Bose–Hubbard model on the zigzag chain at filling 2

Each site of the infinite zigzag chain (short bonds join i to i + 1, and long bonds i to i + 2) holds any number of bosons, n = b†b. A site has 2 short bonds and 2 long bonds.
H = −Σ_short K_ij − ¼ Σ_long K_ij + Σ u_i, with K_ij = b_i†b_j + h.c. and u = 20n(n − 1).
Bound e, the lowest energy per site at mean density ⟨n⟩ = 2.

Bounds and percentage ranges are rounded outwards (lower ends down, upper ends up). Gaps and other percentages come from the printed numbers.

Anderson's bound writes H as a sum of overlapping cluster Hamiltonians h, each at least its lowest level. A chemical potential handles the density: replacing u by v = u − 44n shifts e by −88. Each h conserves N = Σ n, so small N can be diagonalized (levels at or near the minimum are rounded down, to certified floors). For the tail of large N, h is bounded by a sum of one-site floors, since ±K_ij ≤ n_i + n_j.
A short bond has h = −K₁₂ + 0.4(v₁ + v₂). On |2, 2⟩, |3, 1⟩, |4, 0⟩ (symmetrized) it is [−38.4, −2√3, 0; −2√3, −22.4, −2; 0, −2, 25.6]. For N = 0…4 the lowest levels are 0, −18.6, −35.4462, −38.888, −39.12036. For whole n the floor is 8n² − 26.6n ≥ 10n − 41.2 on each end, so h ≥ 10N − 82.4, which is at least −32.4 from N = 5 on.
A long bond has 1/4 times the h of a short bond.
So e ≥ 88 − 39.12036 − 9.78009 ≥ 39.0995.

For the star of bonds around a site, let h be 0.85u − 50.6n at the centre, plus the mean of 0.14u − 7.9n − K over its 2 short neighbours, plus the mean of 0.01u − 0.4n − 0.25K over its 2 long neighbours. For N = 0…12 the lowest levels are 0, −50.6113, −67.2824, −71.3654, −75.308, −76.6581, −77.7466, −77.9601, −78.1604, −78.18024, −78.1753, −78.0012, −77.792, and none is below −77.4242 from there to N = 19. For whole n the floor is 17n² − 68.85n ≥ n − 71.7 on the centre, 1.4n² − 5.85n ≥ n − 8.1 on each of 2 tips and 0.1n² − 0.425n ≥ n − 5.075 on each of 2 tips, so h ≥ N − 98.05, which is at least −78.05 from N = 20 on. The stars add up to H with u replaced by u − 58.9n, so e ≥ 117.8 − 78.18024 ≥ 39.6197.

Trial states bound e from above. The best Gutzwiller product of one-site states that was found has n = 2. On-site energy 40 and hopping 0 give e ≤ 40.0000. Products of clusters of 2 sites, holding 1/2 of the short bonds, give 39.8511. A pair gas starts from n = 2 everywhere, with energy 40. Exciting a bond to (|3, 1⟩ + |1, 3⟩)/√2 costs Δ = 40, with matrix element τ = 2√3 and ½√3 on short and long bonds. Let ψ be the square root of a distribution that excites disjoint bonds with weight y² each, y = 0.085 and 0.021. As ψ ≥ 0 and no off-diagonal element of H is positive, other hops can be dropped, and a bond that is excited with probability w adds at most w(Δ − 2τ/y). The monomer–dimer recursion gives w ≥ 0.007060 and 0.0004280. With 1 and 1 bonds per site that adds at most −0.3112, so e ≤ 39.6888. Matrix-product states of bond dimension 2, 4, 8 and 12 give 39.8235, 39.6530, 39.6526 and 39.6525.

In the table, a cluster's bonds first have equal weights within a class, each with its share of its ends. Then each u, n and bond gets its own weight. The chemical potential is optimized for every entry. Sectors up to the listed N are certified one by one, on symmetric states, which hold the lowest level by Perron–Frobenius. A star's rim is the bonds among its tips. Gaps from the reweighted bounds to 39.6525 are relative to T = 0.724, the size of the hopping energy in the matrix-product state.
clusters | sites | N ≤ | states in the largest sector | e ≥ (equal) | e ≥ (reweighted) | gap | seconds
bonds | 2, 2 | 24 | 13 | 39.0995 | 39.0995 | 76% | 0.2
triangles | 3 | 9 | 30 | 39.4483 | 39.4646 | 26% | 0.1
two triangles on one bond | 4 | 12 | 231 | 39.5462 | 39.5990 | 7.4% | 0.4
stars | 5 | 22 | 4368 | 39.5320 | 39.6247 | 3.8% | 7
stars with their rims | 5 | 18 | 3685 | 39.5780 | 39.6374 | 2.1% | 4
6 consecutive sites | 6 | 26 | 85008 | 39.5937 | 39.6463 | 0.86% | 290

Once averaged over the lattice's symmetries, a state has the same ⟨n⟩, ⟨u⟩ and ⟨K⟩ throughout each class, and reweighting exploits that. The optimum of the equally weighted 6 consecutive sites has these uncertified averages:
part | averages | its best share of the class's u or K
α: 2 sites of degree 2 | ⟨n⟩ = 2.00, ⟨u⟩ = 40.424 | <0.01
β: 2 sites of degree 3 | ⟨n⟩ = 2.00, ⟨u⟩ = 40.468 | 0.13
γ: 2 sites of degree 4 | ⟨n⟩ = 2.00, ⟨u⟩ = 40.398 | 0.87
2 short bonds α–β | ⟨K⟩ = 0.87 | 0.05
2 long bonds α–γ | ⟨K⟩ = 0.42 | 0.58
2 short bonds β–γ | ⟨K⟩ = 0.70 | 0.50
2 long bonds β–γ | ⟨K⟩ = 0.33 | 0.42
1 short bond γ–γ | ⟨K⟩ = 0.65 | 0.45
After reweighting, ⟨u⟩ = 40.353 to 40.393 on sites, ⟨K⟩ = 0.67 on short bonds and ⟨K⟩ = 0.31 on long bonds. Leaving the weights of n, of u or of the bonds unoptimized gives 39.6062, 39.6007 or 39.6113. With all weights free, also making equivalent sites agree on every P(n) up to n = 5 adds nothing visible. Thus 39.6463 ≤ e ≤ 39.6525, and the Gutzwiller bound is too high by 47% to 49% of T.

With the hopping scaled by s, using reweighted stars with their rims:
s | e ≥ | Gutzwiller e ≤ | its largest |⟨b⟩|
1/4 | 39.9794 | 40.0000 | 0
1/2 | 39.9153 | 40.0000 | 0
3/4 | 39.8030 | 40.0000 | 0
5/4 | 39.4126 | 40.0000 | 0
3/2 | 39.1228 | 40.0000 | 0
2 | 38.3318 | 39.7376 | 0.71
As e is concave in s, the true hopping energy at s = 1 is at least (39.4126 − 39.6525)/0.25 = −0.9596 and at most (39.6525 − 39.803)/0.25 = −0.602.